Handy–Bessis bounds for the Cornell potential −1/r + r (three dimensions, ℓ = 0)

A particle in three dimensions has H = ½p² + V(r), with V = −1/r + r and ħ = m = 1. Its angular momentum is ℓ = 0. Bound the lowest level of this sector, E₀.

Bounds, including derived ones, are rounded outwards (lower ones down, upper ones up). Widths and widening factors come from the printed numbers.

The reduced radial function u obeys −0.5u″ + Uu = Eu, with U = V, and vanishes at the origin like r. The lowest state has no node, so μₜ = ∫rᵗ Gu dr, with G = r, are the moments of a positive measure. For a test function Gh, (H − E)Gh = GR with
  R = −0.5h″ − r⁻¹h′ + (r − r⁻¹ − E)h.
At E = E₀, ∫GRu dr = 0. Taking h = rᵗ gives
  μₜ₊₁ − Eμₜ − μₜ₋₁ − 0.5t(t + 1)μₜ₋₂ = 0
With μ₀ = 1, in terms of E and μ₁,
  μ₋₁ = −E + μ₁
  μ₂ = 1 − E + μ₁ + Eμ₁
  μ₃ = 3 + E − E² + μ₁ + Eμ₁ + E²μ₁
  μ₄ = 1 + 2E + E² − E³ + 7μ₁ + 2Eμ₁ + E²μ₁ + E³μ₁
  μ₅ = 13 − 8E + E² + E³ − E⁴ + 11μ₁ + 18Eμ₁ + 3E²μ₁ + E³μ₁ + E⁴μ₁

Their Hankel matrix must be positive, also when weighted by r⁻¹. For instance,
  μ₂ − μ₁² = 1 − E + μ₁ + Eμ₁ − μ₁² ≥ 0
  μ₁μ₃ − μ₂² = −1 + 2E − E² + μ₁ + Eμ₁ + E²μ₁ − Eμ₁² ≥ 0
Where that fails, some h has R > 0, which the integral above forbids at E₀. At E = 0.48,
  h = r⁵ + 20r⁴ − 300r³ + 1440r² − 3060r + 2520
  h′ = 5r⁴ + 80r³ − 900r² + 2880r − 3060
  h″ = 20r³ + 240r² − 1800r + 2880
  R = r⁶ + 19.52r⁵ − 310.6r⁴ + 1549r³ − 3651.2r² + 4348.8r − 2469.6 + 540r⁻¹
R is positive for r > 0, with minimum 3.7 at r ≈ 1.91. As h > 0 too, the local energy E + R/h exceeds E, and E₀ > 0.48 (Barta).
At E = 1,
  h = r³ − 9r² + 27.6r − 28
  h′ = 3r² − 18r + 27.6
  h″ = 6r − 18
  R = r⁴ − 10r³ + 35.6r² − 52.6r + 27.4 + 0.4r⁻¹
R is positive for r > 0, with minimum 0.18 at r ≈ 1.50. Here h changes sign at r ≈ 2.28. Kept only where h < 0, so that hR < 0, the test function is a trial state of energy below E, so E₀ < 1.
The table has the best bounds found as more moments are used, each with an exactly checked h. Diagonalization guides the search for E. The interval's width is relative to the first excitation energy in this sector, E₁ − E₀ ≈ 1.87.

moments up to | matrix size | E₀ | width | seconds
r² | 2 | none | — | 0.02
r⁴ | 3 | [−0.51, 0.89] | 0.75 | 0.03
r⁶ | 4 | [0.50, 0.89] | 0.21 | 0.03
r⁸ | 5 | [0.571, 0.622] | 0.027 | 0.04
r¹⁰ | 6 | [0.5745, 0.5798] | 0.0028 | 0.05
r¹² | 7 | [0.5769, 0.57813] | 6.6×10⁻⁴ | 0.06
r¹⁴ | 8 | [0.577890, 0.577968] | 4.2×10⁻⁵ | 0.07
r¹⁶ | 9 | [0.5779164, 0.577941] | 1.3×10⁻⁵ | 0.09
r²⁰ | 11 | [0.57792103, 0.57792145] | 2.2×10⁻⁷ | 0.1

With moments up to r⁸: leaving out the matrix weighted by r⁻¹ widens the interval to [0.571, 0.66], by a factor of 1.7. Any positive factor may multiply both the measure and the test function, which changes the recursion. With moments up to r⁸, and factors scaled to the diagonalized state's size:

factor | E₀ | width
exp(−0.7r) | [0.570, 0.5796] | 0.0051
exp(−2r) | [0.57744, 0.57808] | 3.4×10⁻⁴
exp(−4r) | [0.57765, 0.5802] | 0.0014

With the factor exp(−2r),
  R = −0.5h″ + (2 − r⁻¹)h′ + (r − 2 + r⁻¹ − E)h
  μₜ₊₁ − [2 + E]μₜ + (2t + 1)μₜ₋₁ − 0.5t(t + 1)μₜ₋₂ = 0
At E = 0.576,
  h = r⁵ − 2r⁴ − 12r³ + 11.3r² + 72.2r + 72.7
  h′ = 5r⁴ − 8r³ − 36r² + 22.6r + 72.2
  h″ = 20r³ − 24r² − 72r + 22.6
  R = r⁶ − 4.576r⁵ + 4.152r⁴ + 9.212r³ − 20.9088r² + 15.2128r − 4.5752 + 0.5r⁻¹
R is positive for r > 0, with minimum 0.0047 at r ≈ 0.906. Also h > 0, so E₀ > 0.576.
At E = 0.6,
  h = r³ − 0.7r² − 6r − 5.8
  h′ = 3r² − 1.4r − 6
  h″ = 6r − 1.4
  R = r⁴ − 3.3r³ + 2.82r² + 0.3r − 0.82 + 0.2r⁻¹
R is positive for r > 0, with minimum 0.032 at r ≈ 1.53. Here h changes sign at r ≈ 3.17, so E₀ < 0.6.

moments up to | E₀ with this factor | width | seconds
r² | ≥ 0.46 | — | 0.02
r⁴ | [0.46, 0.592] | 0.071 | 0.03
r⁶ | [0.5762, 0.588] | 0.0063 | 0.05
r⁸ | [0.57744, 0.57808] | 3.4×10⁻⁴ | 0.06
r¹⁰ | [0.577911, 0.577940] | 1.6×10⁻⁵ | 0.06
r¹² | [0.57792095, 0.5779234] | 1.3×10⁻⁶ | 0.07
r¹⁴ | [0.57792115, 0.57792137] | 1.2×10⁻⁷ | 0.09

Perturbation theory about the Coulomb potential −2/r, whose lowest state is r exp(−2r), multiplies that state by 1 + h₁ + h₂ + …, with
  h₁ = r − 0.25r²
  h₂ = (39r² − 22r³ + 3r⁴)/96
Its partial sums, of the terms as rounded, compare with the best bounds on E₀ as follows.

order | energy term | sum | (sum − nearer bound)/(E₁ − E₀)
0 and 1 | 0.75 | 0.75000000 | 0.092
2 | −0.21875 | 0.53125000 | −0.025
3 | 27/512 ≈ 0.05273438 | 0.58398438 | 0.0032
4 | −75/16384 ≈ −0.00457764 | 0.57940674 | 7.9×10⁻⁴
5 | −153/65536 ≈ −0.00233459 | 0.57707215 | −4.5×10⁻⁴
6 | 111/131072 ≈ 0.00084686 | 0.57791901 | −1.1×10⁻⁶

Let E* be the lowest level for ℓ = 1. With test functions r² exp(−2r) h,
  R = −0.5h″ + (2 − 2r⁻¹)h′ + (r − 2 + 3r⁻¹ − E)h
  μₜ₊₁ − [2 + E]μₜ + (2t + 3)μₜ₋₁ − 0.5t(t + 3)μₜ₋₂ = 0
  μ₋₁ = (2 + E − μ₁)/3
  μ₂ = (−11 + 2E + 4μ₁ + 3Eμ₁)/3
  μ₃ = (−7 − 7E + 2E² − 13μ₁ + 10Eμ₁ + 3E²μ₁)/3
At E = 1.971,
  h = r⁵ − 6.3r⁴ + 3r³ + 21.3r² + 47r + 31.73
  h′ = 5r⁴ − 25.2r³ + 9r² + 42.6r + 47
  h″ = 20r³ − 75.6r² + 18r + 42.6
  R = r⁶ − 10.271r⁵ + 41.0173r⁴ − 79.913r³ + 77.6177r² − 32.807r + 2.50017 + 1.19r⁻¹
R is positive for r > 0, with minimum 0.012 at r ≈ 1.66. Also h > 0, so E* > 1.971.
At E = 2.01,
  h = r³ − 3r² − 4r − 2.5
  h′ = 3r² − 6r − 4
  h″ = 6r − 6
  R = r⁴ − 7.01r³ + 17.03r² − 16.46r + 5.025 + 0.5r⁻¹
R is positive for r > 0, with minimum 0.032 at r ≈ 2.57. Here h changes sign at r ≈ 4.12, so E* < 2.01.
Moments up to r¹⁴ put E* in [1.9742128, 1.97421388], and E* − E₀ in [1.39629143, 1.39629273].